Bounds on the magnetization curve of the mixed-spin (1, 1/2) Heisenberg antiferromagnet on a modulated kagome lattice, J = (1, 1/2, 2/3, 1)

Spins 1 (A sites) and 1/2 (B sites) sit on an infinite kagome lattice with a periodic pattern of couplings. Its 2D cell has twelve sites (A1 to A6, B1 to B6), and B3(−1,1) is B3 shifted by (−1,1) cells. Each cell's 24 bonds form four symmetry classes:
class 1, J₁ = 1: A1–B5, A2–B3(−1,1), A3–B2, A4–B4, A5–B1, A6–B6(1,−1) (making dimers)
class 2, J₂ = 1/2: B1–B2, B1–B3, B2–B3, B4–B5, B4–B6, B5–B6 (making triangles)
class 3, J₃ = 2/3: A1–B1, A2–B5, A3–B4, A4–B3(0,1), A5–B6(0,−1), A6–B2 (making dimers)
class 4, J₄ = 1: A1–A2, A1–A5, A2–A4(−1,0), A3–A4, A3–A6, A5–A6(−1,0) (making hexagons)
H = Σ J Sᵢ·Sⱼ − h Σ Sᶻᵢ counts each bond once, with ħ = 1. Bound the ground-state energy per site e at every h ≥ 0, and the field h* at which all spins become polarized.

Decimal bounds and ranges are rounded outwards (lower ends down, upper ends up). Gaps and the trial energy's size come from the rounded bounds.

Let c₁, c₂, c₃, c₄ be the mean of ⟨S·S⟩ over each class, and m that of ⟨Sᶻ⟩, which by site letter is m = (1/2)m(A) + (1/2)m(B). Then e = (1/2)c₁ + (1/4)c₂ + (1/3)c₃ + (1/2)c₄ − hm. A piece with total spin T has Tᶻ ≤ T, so any rising line under its levels, plotted against T, is an operator inequality in Tᶻ. Averaged over the piece's symmetry copies, it holds for these means in any state. S₁, S₂, … are a piece's spins as listed, and a sum of spins shares its letter with its quantum number.

The bond B5–A1 has levels −1, 1/2 at T = 1/2, 3/2, so c₁ ≥ max[−1, (3/2)m(A) + (3/2)m(B) − 7/4].
The bond B1–B2 has levels −3/4, 1/4 at T = 0, 1, so c₂ ≥ max[−3/4, 2m(B) − 3/4].
The bond B1–A1 likewise gives c₃ ≥ max[−1, (3/2)m(A) + (3/2)m(B) − 7/4].
The bond A1–A2 has levels −2, −1, 1 at T = 0, 1, 2, so c₄ ≥ max[−2, 2m(A) − 2, 4m(A) − 3].
(a) On the triangle {B5, A1, A2}, T = S₁+S₂+S₃ gives S₁·S₂ + S₁·S₃ + S₂·S₃ = (1/2)T(T+1) − 19/8. Its lowest level for each T is −2, −1/2, 2 at T = 1/2, 3/2, 5/2, and Tᶻ averages to 2m(A) + m(B). So
  c₁ + c₃ + c₄ ≥ max[−2, 3m(A) + (3/2)m(B) − 11/4, 5m(A) + (5/2)m(B) − 17/4].
(b) On the triangle {B1, B2, B3}, T = S₁+S₂+S₃ gives S₁·S₂ + S₁·S₃ + S₂·S₃ = (1/2)T(T+1) − 9/8. Its lowest level for each T is −3/4, 3/4 at T = 1/2, 3/2, and Tᶻ averages to 3m(B). So
  3c₂ ≥ max[−3/4, (9/2)m(B) − 3/2].
(c) On the bow tie {A1, B1, A5, B5, A2}, K = S₂+S₃, L = S₄+S₅, M = K+L and T = S₁+M give 3S₁·M + 2S₄·S₅ + 2S₂·S₃ = (3/2)T(T+1) − (3/2)M(M+1) + L(L+1) + K(K+1) − 17/2. Its lowest level for each T is −10, −10, −10, −1, 11 at T = 0, 1, 2, 3, 4, and Tᶻ averages to 3m(A) + 2m(B). So
  5c₁ + 5c₃ + 6c₄ ≥ max[−10, 27m(A) + 18m(B) − 28, 36m(A) + 24m(B) − 37].

Minimizing e under these, with c₁ ≤ 1/2, c₂ ≤ 1/4, c₃ ≤ 1/2, c₄ ≤ 1, |m(A)| ≤ 1 and |m(B)| ≤ 1/2, gives a broken line:
h | optimal c₁, c₂, c₃, c₄ | optimal m(A), m(B) | e ≥
0 to 3/2 | −1, −1/4, 1/2, −5/4 | 1/4, 1/6 | −49/48 − (5/24)h
3/2 to 13/8 | −1, 0, 1/2, −5/4 | 1/6, 1/3 | −23/24 − (1/4)h
13/8 to 3 | −19/22, 1/4, 1/2, −15/11 | 1/11, 1/2 | −467/528 − (13/44)h
3 to 5 | 0, 1/4, 1/2, −1 | 1/2, 1/2 | −13/48 − (1/2)h
above 5 | 1/2, 1/4, 1/2, 1 | 1, 1/2 | 47/48 − (3/4)h
As e is concave in h, and its slope is at least −3/4, only the corners need proof, each by a positive combination of the inequalities:
  h = 0: e = (1/12)c₁ + (1/12)(−c₃) + (1/4)c₂ + (1/12)(5c₁ + 5c₃ + 6c₄) ≥ −1/12 − 1/24 − 1/16 − 5/6 = −49/48
  h = 3/2: e = (1/24)c₁ + (1/8)(−c₃) + (1/8)(2c₁ + 2c₃ + 2c₄ − 6m(A) − 3m(B)) + (1/8)(2c₂ − 3m(B)) + (1/24)(5c₁ + 5c₃ + 6c₄) ≥ −1/24 − 1/16 − 11/16 − 1/8 − 5/12 = −4/3
  h = 13/8: e = (1/48)(2c₁ − 3m(A) − 3m(B)) + (1/8)(−c₃) + (1/8)(2c₁ + 2c₃ + 2c₄ − 6m(A) − 3m(B)) + (1/8)(2c₂ − 3m(B)) + (1/24)(5c₁ + 5c₃ + 6c₄) ≥ −7/96 − 1/16 − 11/16 − 1/8 − 5/12 = −131/96
  h = 3: e = (1/4)(−m(B)) + (1/4)(c₂ − 2m(B)) + (1/6)(−c₃) + (1/4)(2c₁ + 2c₃ + 2c₄ − 6m(A) − 3m(B)) ≥ −1/8 − 3/16 − 1/12 − 11/8 = −85/48
  h = 5: e = (3/4)(−m(B)) + (1/4)(c₂ − 2m(B)) + (1/6)(−c₃) + (1/4)(2c₁ + 2c₃ + 2c₄ − 10m(A) − 5m(B)) ≥ −3/8 − 3/16 − 1/12 − 17/8 = −133/48

Trial states give upper bounds. In the cone state the spins have azimuth 0° at A1, 180° at A2, 60° at A3, 240° at A4, 180° at A5, 240° at A6, 0° at B1, 240° at B2, 120° at B3, 60° at B4, 180° at B5, 300° at B6, advancing by 240° and 120° per cell along the axes, and one polar angle θ. So e ≤ −(59/96) sin²θ + (47/48) cos²θ − (3/4)h cos θ, which is least at cos θ = (4/17)h, up to 1.
State 1 has all spins up: c₁ = 1/2, c₂ = 1/4, c₃ = 1/2, c₄ = 1 and m = 3/4, so e ≤ 47/48 − (3/4)h.

The pieces are added one at a time below. Gaps are relative to 0.614, the size of the trial energy at h = 0. The last column is what the inequalities allow once e is at most the trial energy, before that is rounded.
h | e ≥ from bonds | with (a) | with (b) | with (c) | e ≤ | gap | m over its saturated value
0 | −2.021 | −1.271 | −1.146 | −1.021 | −0.614 (cone) | 66% | ≤ 0.52
1 | −2.021 | −1.396 | −1.313 | −1.230 | −0.702 (cone) | 86% | ≤ 0.69
2 | −2.271 | −1.521 | −1.521 | −1.476 | −0.967 (cone) | 83% | ≤ 0.81
3 | −2.521 | −1.771 | −1.771 | −1.771 | −1.408 (cone) | 59% | 0.17 to 0.91
4 | −2.771 | −2.271 | −2.271 | −2.271 | −2.026 (cone) | 40% | 0.37 to 1.00

Above h = 5 the lower bound equals the polarized state's energy, so h* ≤ 5. The cone is lower than that state up to h = 17/4. Small tilts εu, with u = −6, 6, −6, 6, 6, 6, −1, 1, 1, −1, 1, 1 on A1, A2, A3, A4, A5, A6, B1, B2, B3, B4, B5, B6 and reversed with each step along the first axis, do better. As Σ(uᵢ − uⱼ)² is 294, 16, 150 and 864 by class, they change a cell's energy by ε²/2 times hΣSᵢuᵢ² − ΣJSᵢSⱼ(uᵢ − uⱼ)² = 219h − 1063, which is negative for h < 1063/219. So 4.853 ≤ h* ≤ 5.000.